Bazley's bounds for two fermions on a ring, with softened dipolar repulsion

Two spin-polarized fermions on a ring have H = ½(p₁² + p₂²) + V, with V = 3/(1 + r³) along the chord r, for unit radius. E is the lowest level with total angular momentum 0.

Bounds are rounded outwards (lower ones down, upper ones up). Gaps come from the printed numbers.

Write the state as f(r) times the free state with momenta −1 and 1. On f, H = 1 + K + V, and means ⟨…⟩ have the weight r²(4 − r²)^(1/2) on [0, 2]. Here Krᵏ = ¼k(k + 4) rᵏ − k(k + 1) rᵏ⁻², so Kr² = −6 + 3r² and Kr⁴ = −20r² + 8r⁴. ⟨Krᵏ⟩ = 0 and ⟨r⟩ = μ = (64/15)/π ≈ 1.358122 give ⟨r²⟩ = 2, ⟨r³⟩ = (16/7)μ, ⟨r⁴⟩ = 5, ⟨r⁵⟩ = (128/21)μ, ⟨r⁶⟩ = 14, ⟨r⁷⟩ = (4096/231)μ, ⟨r⁸⟩ = 42, ⟨r⁹⟩ = (163840/3003)μ and ⟨r¹¹⟩ = (524288/3003)μ.

K has eigenfunctions f₀ = 1, f₁ = 1 − (1/2)r² and f₂ = 1 − (4/3)r² + (1/3)r⁴, at 0, 3 and 8, and ⟨f₁²⟩ = ⟨1 − r² + (1/4)r⁴⟩ = 1 − 2 + 5/4 = 1/4 and ⟨f₂²⟩ = ⟨1 − (8/3)r² + (22/9)r⁴ − (8/9)r⁶ + (1/9)r⁸⟩ = 1 − 16/3 + 110/9 − 112/9 + 14/3 = 1/9. If P projects on the first n, Schwarz's inequality gives Bazley's V ≥ P(PV⁻¹P)⁻¹P. K plus this smaller operator is an n × n matrix with all other levels untouched, so its levels are lower bounds. V⁻¹ = (1 + r³)/3 needs
⟨f₀|1 + r³|f₀⟩ = ⟨1 + r³⟩ = 1 + (16/7)μ
⟨f₀|1 + r³|f₁⟩ = ⟨1 − (1/2)r² + r³ − (1/2)r⁵⟩ = 1 − 1 + (16/7)μ − (64/21)μ = −(16/21)μ
⟨f₁|1 + r³|f₁⟩ = ⟨1 − r² + r³ + (1/4)r⁴ − r⁵ + (1/4)r⁷⟩ = 1/4 + (48/77)μ
⟨f₀|1 + r³|f₂⟩ = ⟨1 − (4/3)r² + r³ + (1/3)r⁴ − (4/3)r⁵ + (1/3)r⁷⟩ = (16/231)μ
⟨f₁|1 + r³|f₂⟩ = ⟨1 − (11/6)r² + r³ + r⁴ − (11/6)r⁵ − (1/6)r⁶ + r⁷ − (1/6)r⁹⟩ = −(752/3003)μ
⟨f₂|1 + r³|f₂⟩ = ⟨1 − (8/3)r² + r³ + (22/9)r⁴ − (8/3)r⁵ − (8/9)r⁶ + (22/9)r⁷ + (1/9)r⁸ − (8/9)r⁹ + (1/9)r¹¹⟩ = 1/9 + (1072/3861)μ.
Normalized, V⁻¹ ≈ [[1.368, −0.6898, 0.09407], [−0.6898, 1.462, −0.6802], [0.09407, −0.6802, 1.465]], which is inverted before rounding.
n = 1 gives the level 3/(1 + (16/7)μ) ≈ 0.731 < 3, so E − 1 ≥ 0.730.
For n = 2, inverting and adding K gives [[0.95911, 0.45250], [0.45250, 3.89741]], with lowest eigenvalue 2.42826 − √(1.46915² + 0.45250²) ≈ 0.891 < 8, so E − 1 ≥ 0.891.
For n = 3, inverting and adding K gives [[1.0022, 0.5649, 0.1980], [0.5649, 4.1909, 0.5168], [0.1980, 0.5168, 8.9101]], with lowest eigenvalue 0.904 < 15, so E − 1 ≥ 0.903.

Rayleigh–Ritz in the same functions gives upper bounds. Here are the bounds on E − 1, with gaps relative to V's shift of this level, about 0.904.
n | lower | upper | gap
1 | 0.730 | 1.007 | 31%
2 | 0.891 | 0.906 | 1.7%
4 | 0.904031 | 0.904105 | 0.0082%
8 | 0.9040985 | 0.9040998 | 0.00014%
16 | 0.90409972125 | 0.90409972165 | 4.4×10⁻⁸%
Altogether 1.90409972125 ≤ E ≤ 1.90409972165.